A quantum Hall bilayer at total filling 1/4 of a Landau level that is 75% n = 1 and 25% n = 0, with bare Coulomb repulsion

Spin-polarized electrons, half in each of two infinite planes, are confined to a Landau level that is 75% n = 1 and 25% n = 0, at total filling ν = 1/4, with no tunnelling. Lengths are in magnetic lengths ℓ, and energies in e²/ℓ. The pair potential is v(r) = 1/r, with transform v̂(k) = 2π/k. The level's form factor is F = 1 − (3/8)x, with x = k². Between the layers it is v_o = v(√(r² + d²)), for separations d = 0.3, 0.6 and 2. We bound ε, the least interaction energy per particle less the uniform mean field, in this projected model.

Bounds are rounded outwards: lower ones and their terms down, and upper ones (the trial states' energies) up. Gaps and percentages come from the printed numbers.

A particle has on average aₘ ≥ 0 partners of relative angular momentum m in its own layer, and bₘ ≥ 0 in the other. The guiding centres Rⱼ have three nonnegative structure factors s = ⟨|Σⱼσⱼ exp(ik·Rⱼ)|²⟩/N, averaged over angles. In s₊, σ = 1 and the mean density's peak is removed; in s₋, σ = ±1 by layer; and in sₓ, σ flips the layer. With [f] = ∫s f exp(−x/2) dx, x = k² and Laguerre's Lₘ(x),

aₘ = 1/4 − 2(−1)ᵐ + ([Lₘ]₊ + [Lₘ]₋)/2, bₘ = 1/4 + ([Lₘ]₊ − [Lₘ]₋)/2, [Lₘ]ₓ = (−1)ᵐ(2 − bₘ).

The last relation holds because swapping a pair's labels is, by the statistics, swapping its positions. Likewise aₘ = 0 for even m. With U_± = F²(v̂ ± v̂_o)/(8π), ε = ε₀ + ([U₊]₊ + [U₋]₋)/2, where ε₀ = −½∫(U₊ + U₋) exp(−x/2) dx = −0.42104, rounded down. Since s ≥ 0, any W ≤ U has [W] ≤ [U], and any Y ≥ 0 has [Y] ≥ 0. A certificate is a W whose moment the constraints bound from below. Interval arithmetic proves each inequality for all x > 0.

d = 0.3.
W₊ = 0.1535L₀ + 0.0725L₁ + 0.0595L₂ + 0.0125L₃ = 0.298 − 0.229x + 0.097x²/2 − 0.0125x³/6 ≤ U₊
W₋ = 0.0345L₀ + 0.0145L₁ + 0.0165L₂ + 0.0015L₃ = 0.067 − 0.052x + 0.021x²/2 − 0.0015x³/6 ≤ U₋

x | 0.5 | 1.2 | 2 | 4 | 6.8 | 8 | 15
U₊ | 0.4222 | 0.1187 | 0.0183 | 0.0484 | 0.3357 | 0.5049 | 1.813
W₊ | 0.1954 | 0.0894 | 0.0173 | 0.0247 | 0.3284 | 0.5033 | 0.7443
U₋ | 0.0446 | 0.0193 | 0.0038 | 0.0141 | 0.1250 | 0.2022 | 0.9487
W₋ | 0.0436 | 0.0193 | 0.0030 | 0.0110 | 0.1203 | 0.1950 | 0.8058

So [W₊]₊ + [W₋]₋ = 0.326 − 0.596ν + 0.119b₀ + 0.087a₁ + 0.058b₁ + 0.043b₂ + 0.014a₃ + 0.011b₃, and ε ≥ −0.42104 + 0.08850 = −0.33254.

d = 0.6.
W₊ = 0.13195L₀ + 0.06265L₁ + 0.0501L₂ + 0.01045L₃ = 0.25515 − 0.1942x + 0.08145x²/2 − 0.01045x³/6 ≤ U₊
W₋ = 0.06045L₀ + 0.02725L₁ + 0.0275L₂ + 0.00435L₃ = 0.11955 − 0.0953x + 0.04055x²/2 − 0.00435x³/6 ≤ U₋
Y = 0.0002L₀ − 0.0001L₁ + 0.0001L₂ − 0.0001L₃ = 0.0001 + 0.0002x − 0.0002x²/2 + 0.0001x³/6 ≥ 0

x | 0.5 | 1.2 | 2 | 4 | 6.8 | 8 | 15
U₊ | 0.3861 | 0.1048 | 0.0158 | 0.0407 | 0.2785 | 0.4183 | 1.516
W₊ | 0.1680 | 0.0777 | 0.0157 | 0.0185 | 0.2701 | 0.4162 | 0.6272
U₋ | 0.0807 | 0.0333 | 0.0063 | 0.0218 | 0.1822 | 0.2888 | 1.246
W₋ | 0.0769 | 0.0331 | 0.0043 | 0.0164 | 0.1811 | 0.2836 | 0.8051
Y | 0.0002 | 0.0002 | 0.0002 | 0.0004 | 0.0021 | 0.0038 | 0.0369

So [W₊]₊ + [W₋]₋ − [Y]ₓ = 0.3296 − 0.5103ν + 0.0717b₀ + 0.0899a₁ + 0.0355b₁ + 0.0227b₂ + 0.0148a₃ + 0.0062b₃, and ε ≥ −0.42104 + 0.10101 = −0.32003.

d = 2.
W₊ = 0.1415L₀ + 0.0725L₁ + 0.057L₂ + 0.0185L₃ + 0.0065L₄ + 0.0025L₅ = 0.2985 − 0.2805x + 0.1765x²/2 − 0.0695x³/6 + 0.019x⁴/24 − 0.0025x⁵/120 ≤ U₊
W₋ = 0.1295L₀ + 0.0695L₁ + 0.056L₂ + 0.0185L₃ + 0.0065L₄ + 0.0025L₅ = 0.2825 − 0.2755x + 0.1755x²/2 − 0.0695x³/6 + 0.019x⁴/24 − 0.0025x⁵/120 ≤ U₋
Y = 0.001L₀ ≥ 0

x | 0.5 | 1 | 1.6 | 2.4 | 5.1 | 5.2 | 8.7 | 13
U₊ | 0.2901 | 0.1109 | 0.0341 | 0.0017 | 0.0932 | 0.1000 | 0.4351 | 1.042
W₊ | 0.1789 | 0.0954 | 0.0331 | −0.0019 | 0.0905 | 0.0971 | 0.4072 | 0.9932
U₋ | 0.1767 | 0.0844 | 0.0291 | 0.0015 | 0.0912 | 0.0979 | 0.4327 | 1.040
W₋ | 0.1653 | 0.0839 | 0.0239 | −0.0088 | 0.0870 | 0.0936 | 0.3969 | 0.9577
Y | 0.0010 | 0.0010 | 0.0010 | 0.0010 | 0.0010 | 0.0010 | 0.0010 | 0.0010

So [W₊]₊ + [W₋]₋ − [Y]ₓ = 0.424 − 0.597ν + 0.013b₀ + 0.142a₁ + 0.003b₁ + 0.001b₂ + 0.037a₃ + 0.005a₅, and ε ≥ −0.42104 + 0.13737 = −0.28367.

Upper bounds come from Hartree–Fock states. In a coherent one every electron is in the layers' even superposition, and in a staggered one each layer has its own shifted copy of the pattern. One crystal that converged poorly is left out.

State | d = 0.3 | d = 0.6 | d = 2
coherent uniform occupation | −0.0959 | −0.0897 | −0.0750
coherent stripes | −0.2626 (period 4.9) | −0.2507 (period 4.9) | −0.2141 (period 5)
coherent triangular Wigner crystal | −0.2976 | −0.2837 | −0.2404
coherent triangular crystal of 2-particle bubbles | −0.2439 | −0.2352 | −0.2053
staggered stripes | −0.2598 (period 9.5) | −0.2459 (period 9.2) | −0.2172 (period 6.9)
staggered triangular Wigner crystal | −0.2789 | −0.2723 | −0.2577
staggered square Wigner crystal | −0.2951 | −0.2850 | −0.2608
staggered square crystal of 2-particle bubbles | −0.2328 | −0.2182 | −0.1722
coherent triangular crystal of 3-particle bubbles | – | −0.1769 | −0.1620

Optimized lower bounds follow, first from the pair constraints up to a given m, and last with one group of them left out.

Constraints | d = 0.3 | d = 0.6 | d = 2 | Time
s ≥ 0 alone | −0.4211 | −0.4211 | −0.4211 | –
m ≤ 1 | −0.4179 | −0.4164 | −0.4152 | 0.1 s
m ≤ 3 | −0.3311 | −0.3191 | −0.2970 | 0.1 s
m ≤ 5 | −0.3256 | −0.3116 | −0.2792 | 0.2 s
m ≤ 7 | −0.3254 | −0.3111 | −0.2747 | 0.2 s
m ≤ 11 | −0.3253 | −0.3109 | −0.2738 | 0.3 s
m ≤ 15 | −0.3250 | −0.3106 | −0.2738 | 0.4 s
m ≤ 19 | −0.3249 | −0.3104 | −0.2736 | 0.6 s
m ≤ 19 without the statistics' zeros | −0.3249 | −0.3104 | −0.2737 | –
m ≤ 18 without aₘ ≥ 0 | −0.3713 | −0.3694 | −0.3676 | –
m ≤ 19 without bₘ ≥ 0 | −0.3646 | −0.3317 | −0.2768 | –
m ≤ 19 without sₓ ≥ 0 | −0.3249 | −0.3104 | −0.2737 | –

With gaps relative to the best trial energy:
At d = 0.3, −0.3249 ≤ ε ≤ −0.2976 (9.2%).
At d = 0.6, −0.3104 ≤ ε ≤ −0.2850 (8.9%).
At d = 2, −0.2736 ≤ ε ≤ −0.2608 (4.9%).

The first amplitudes at the relaxations' optima are uncertified, and 0 means under 0.0005.

m | 0 | 1 | 2 | 3 | 4 | 5 | 6 | 7
pseudopotential Vₘ in a layer | 0.647 | 0.469 | 0.409 | 0.304 | 0.258 | 0.228 | 0.207 | 0.191
d = 0.3, Vₘ across | 0.575 | 0.439 | 0.374 | 0.299 | 0.256 | 0.227 | 0.207 | 0.191
d = 0.3, aₘ | 0 | 0 | 0 | 0 | 0 | 0 | 0 | 1.37
d = 0.3, bₘ | 0 | 0 | 0 | 0 | 0 | 0 | 1.32 | 3.33
d = 0.6, Vₘ across | 0.515 | 0.409 | 0.347 | 0.290 | 0.251 | 0.225 | 0.205 | 0.190
d = 0.6, aₘ | 0 | 0 | 0 | 0 | 0 | 0 | 0 | 1.37
d = 0.6, bₘ | 0 | 0 | 0 | 0 | 0 | 0 | 1.32 | 3.33
d = 2, Vₘ across | 0.335 | 0.294 | 0.262 | 0.237 | 0.217 | 0.200 | 0.187 | 0.175
d = 2, aₘ | 0 | 0 | 0 | 0 | 0 | 0 | 0 | 0
d = 2, bₘ | 0 | 0 | 0 | 0 | 0 | 0.17 | 3.65 | 0.45